A two-dimensional donor with Rashba and Dresselhaus couplings, in an in-plane Zeeman field

In effective atomic units, H = ½p² + 0.25σ_xp_y − 0.75σ_yp_x − 0.1σ_x − 1/r, with Pauli matrices σ. The Rashba and Dresselhaus constants are 0.5 and −0.25, with x along [110]. Enclose E, the lowest level with even parity under x → −x combined with σ_x, in the 2D continuum.

Bounds, including intermediate ones, are rounded outwards (lower ones down, upper ones up), and each ε up to which W ≥ 0 is proved is rounded down. Gaps and percentages come from the printed numbers.

Without the attraction, H₀ has the lowest band ½p² − √((0.25p_y − 0.1)² + (0.75p_x)²). At its minimum the spin makes an angle with the field whose cosine is 0.2, and the energy is E₀ = −0.75²/2 − 0.1²/1 = −0.29125. Below, a label (m, spin) stands for its normalized projection on the mirror sector, so that m = 0 with ↑ has the spinor (|↑⟩ + |↓⟩)/√2.

Absorbing the coupling into a matrix gauge field costs at most (0.0625 + 0.5625)/2, so the diamagnetic inequality gives E ≥ −2 − 0.3125 − 0.1 = −2.4125. Giving 0.36p² to the attraction puts its lowest level in this sector, n = 1/2, at −2/0.72. Then the band of H₀ − 0.36p² starts at −0.75²/0.56 − 0.28·0.1²/1 ≥ −1.008. Together, E ≥ −3.786. From above, the trial function e^(−λr) with n, m, spin = 1/2, 0, ↑ has ⟨H⟩ = 0.5λ² − 2λ − 0.1, and λ = 2 gives E ≤ −2.1.

To prove E ≥ ε, show that H − ε has no negative eigenvalue. For a share t of the kinetic energy, write H − ε = [t(p² + λ²)/2 − 1/r] + W. The bracket is diagonal in the Sturmians, which are Coulomb functions with the common exponent λ and ⟨1/r⟩ = 1. Its entries are tλn − 1, with n = radial nodes + |m| + ½, so only the first few are negative. If W ≥ 0, then W ≥ WP(PWP)⁻¹PW for any projector P (Aronszajn), and with P on a few Sturmians that leaves a finite matrix. For one function φ, with w = ⟨s, Wφ⟩ on each Sturmian s, the determinant changes sign, so that one negative eigenvalue is lifted, if ⟨φ, Wφ⟩ + Σw²/(tλn − 1) < 0. Sturmians left out of a table have w = 0.

Take t = 0.67, λ = 2.2 and ε = −2.5. Then the band of H₀ − 0.335p² starts at −0.75²/0.66 − 0.33·0.1²/1 ≥ −0.85558. That is at least ε + tλ²/2 = −0.8786, so W ≥ 0. For the single Sturmian φ with n, m, spin = 1/2, 0, ↑,
  Wφ = [0.363/r + 0.08 + 0.25σ_xp_y − 0.75σ_yp_x − 0.1σ_x]φ.
The table has each operator's element between s and φ at λ = 1. By scaling, w is their sum with the weights 0.08/2.2 ≈ 0.036364, 0.25, −0.75 and −0.1/2.2 ≈ −0.045455, plus 0.363 for s = φ.
s (n, m, spin) | overlap | σ_xp_y | σ_yp_x | σ_x | w | tλn − 1 | w²/(tλn − 1)
1/2, 0, ↑ | 1/2 | 0 | 0 | 1/2 | 0.35845 | −0.263 | −0.48854
3/2, 0, ↑ | −1/2 | 0 | 0 | −1/2 | 0.0045455 | 1.211 | 1.71e-5
3/2, 1, ↑ | 0 | √2/4 | √2/4 | 0 | −0.17678 | 1.211 | 0.025806
3/2, 1, ↓ | 0 | √2/4 | −√2/4 | 0 | 0.35355 | 1.211 | 0.10322
The last column and ⟨φ, Wφ⟩ = 0.35845 add up to −0.0010 < 0. That lifts the bracket's only negative entry, so E ≥ −2.5.

A mixture φ = Σ c·s does better, at t = 0.55, λ = 2.5 and ε = −2.4. Then the band of H₀ − 0.275p² starts at −0.75²/0.9 − 0.45·0.1²/1 = −0.6295. That covers ε + tλ²/2 = −0.68125. With ⟨X⟩ for ⟨s, Xφ⟩ at λ = 2.5,
  w = ⟨s, Wφ⟩ = 1.125·n·c − 0.725⟨1⟩ + 0.25⟨σ_xp_y⟩ − 0.75⟨σ_yp_x⟩ − 0.1⟨σ_x⟩.
s (n, m, spin) | c | ⟨1⟩ | ⟨σ_xp_y⟩ | ⟨σ_yp_x⟩ | ⟨σ_x⟩ | w | tλn − 1 | w²/(tλn − 1)
1/2, 0, ↑ | 15 | 3.2000 | −0.35355 | 1.0607 | 3.2000 | 4.9136 | −0.3125 | −77.259
3/2, 0, ↑ | −1 | −3.6000 | 0 | 0 | −3.6000 | 1.2825 | 1.0625 | 1.5481
3/2, 1, ↑ | 1 | 0.60000 | 5.3033 | 5.3033 | −1.2000 | −1.2792 | 1.0625 | 1.5401
3/2, 1, ↓ | −2 | −1.2000 | 5.3033 | −5.3033 | 0.60000 | 2.7383 | 1.0625 | 7.0572
5/2, 0, ↑ | 0 | 0.400000 | 0.353553 | −1.06066 | 0.400000 | 0.55388 | 2.4375 | 0.126
5/2, 1, ↑ | 0 | −0.34641 | −0.61237 | −0.61237 | 0.69282 | 0.48805 | 2.4375 | 0.0977
5/2, 1, ↓ | 0 | 0.69282 | −0.61237 | 0.61237 | −0.34641 | −1.0800 | 2.4375 | 0.479
5/2, 2, ↑ | 0 | 0 | −1.73205 | −1.73205 | 0 | 0.86603 | 2.4375 | 0.308
5/2, 2, ↓ | 0 | 0 | 0.86603 | −0.86603 | 0 | 0.86603 | 2.4375 | 0.308
Here Σ cw = 65.67 and the last column sums to −65.79. Their total is negative, so E ≥ −2.4.

Now P takes all Sturmians with n ≤ N. The upper bound is Rayleigh–Ritz's in the same shells, with its own λ, and both are checked in interval arithmetic.
N | functions | λ | t | lower | upper | gap/binding | seconds, given λ
1/2 | 1 | 2.2 | 0.67 | −2.50 | −2.10 | 0.19 | 0.009
3/2 | 4 | 2.2 | 0.65 | −2.3946 | −2.377 | 0.0084 | 0.009
5/2 | 9 | 2.2 | 0.65 | −2.39089 | −2.39007 | 3.9e-4 | 0.009
9/2 | 25 | 2.2 | 0.65 | −2.3907192 | −2.3907179 | 6.2e-7 | 0.01
The binding energy obeys 2.0994679 ≤ E₀ − E ≤ 2.0994692, and relative gaps use its lower end. The earlier lower bounds fall short of the best upper one by 1.0% (diamagnetic inequality), 66% (shared kinetic energy), 5.2% (one-function projection) and 0.44% (mixture).

Perturbation theory from −2 adds −0.1 at first order, and −0.3125 (|m| = 1) at second order. Its total, −2.4125, is below the best lower bound by 1.0% of the binding energy.

At N = 5/2 and λ = 2.2, a small t leaves more Sturmians with tλn < 1, and a large t makes W ≥ 0 fail sooner:
t | 1/(tλ) | W ≥ 0 is proved up to ε = | lower
0.07 | 6.49 | −0.482 | none found
0.2 | 2.27 | −0.844 | −2.3974
0.4 | 1.14 | −1.443 | −2.3919
0.65 | 0.699 | −2.381 | −2.39089
0.82 | 0.554 | −3.549 | −3.55

The best Ritz function's moments (uncertified), with the first trial's in brackets, are ⟨1/r⟩ ≈ 4.03 (4.00), ⟨r⟩ ≈ 0.493 (0.500), ⟨σ_xp_y⟩ ≈ −0.211 (0), ⟨σ_yp_x⟩ ≈ 0.700 (0) and ⟨σ_x⟩ ≈ 0.847 (1.00). The weights of abs(m) = 0, 1 and 2 are 0.9125, 0.0849 and 0.0025, with the rest at higher abs(m).

Other levels, bounded the same way:
sector | level | lower | upper | level − E ≥ | ≤
odd mirror parity | 1 | −2.2257 | −2.2256 | 0.1650 | 0.1652

The sector's lowest level of H + gσ_x is concave in g, and its slope is the mean ⟨σ_x⟩. So the chords between lower bounds at ±g and E ≤ −2.3907179 enclose that mean.
g | lower at g | lower at −g | mean ≥ | ≤
0.03 | −2.3654015 | −2.4162058 | 0.8438 | 0.8496
0.003 | −2.3881796 | −2.3932604 | 0.8461 | 0.8475
0.0003 | −2.3904651 | −2.3909732 | 0.8426 | 0.8510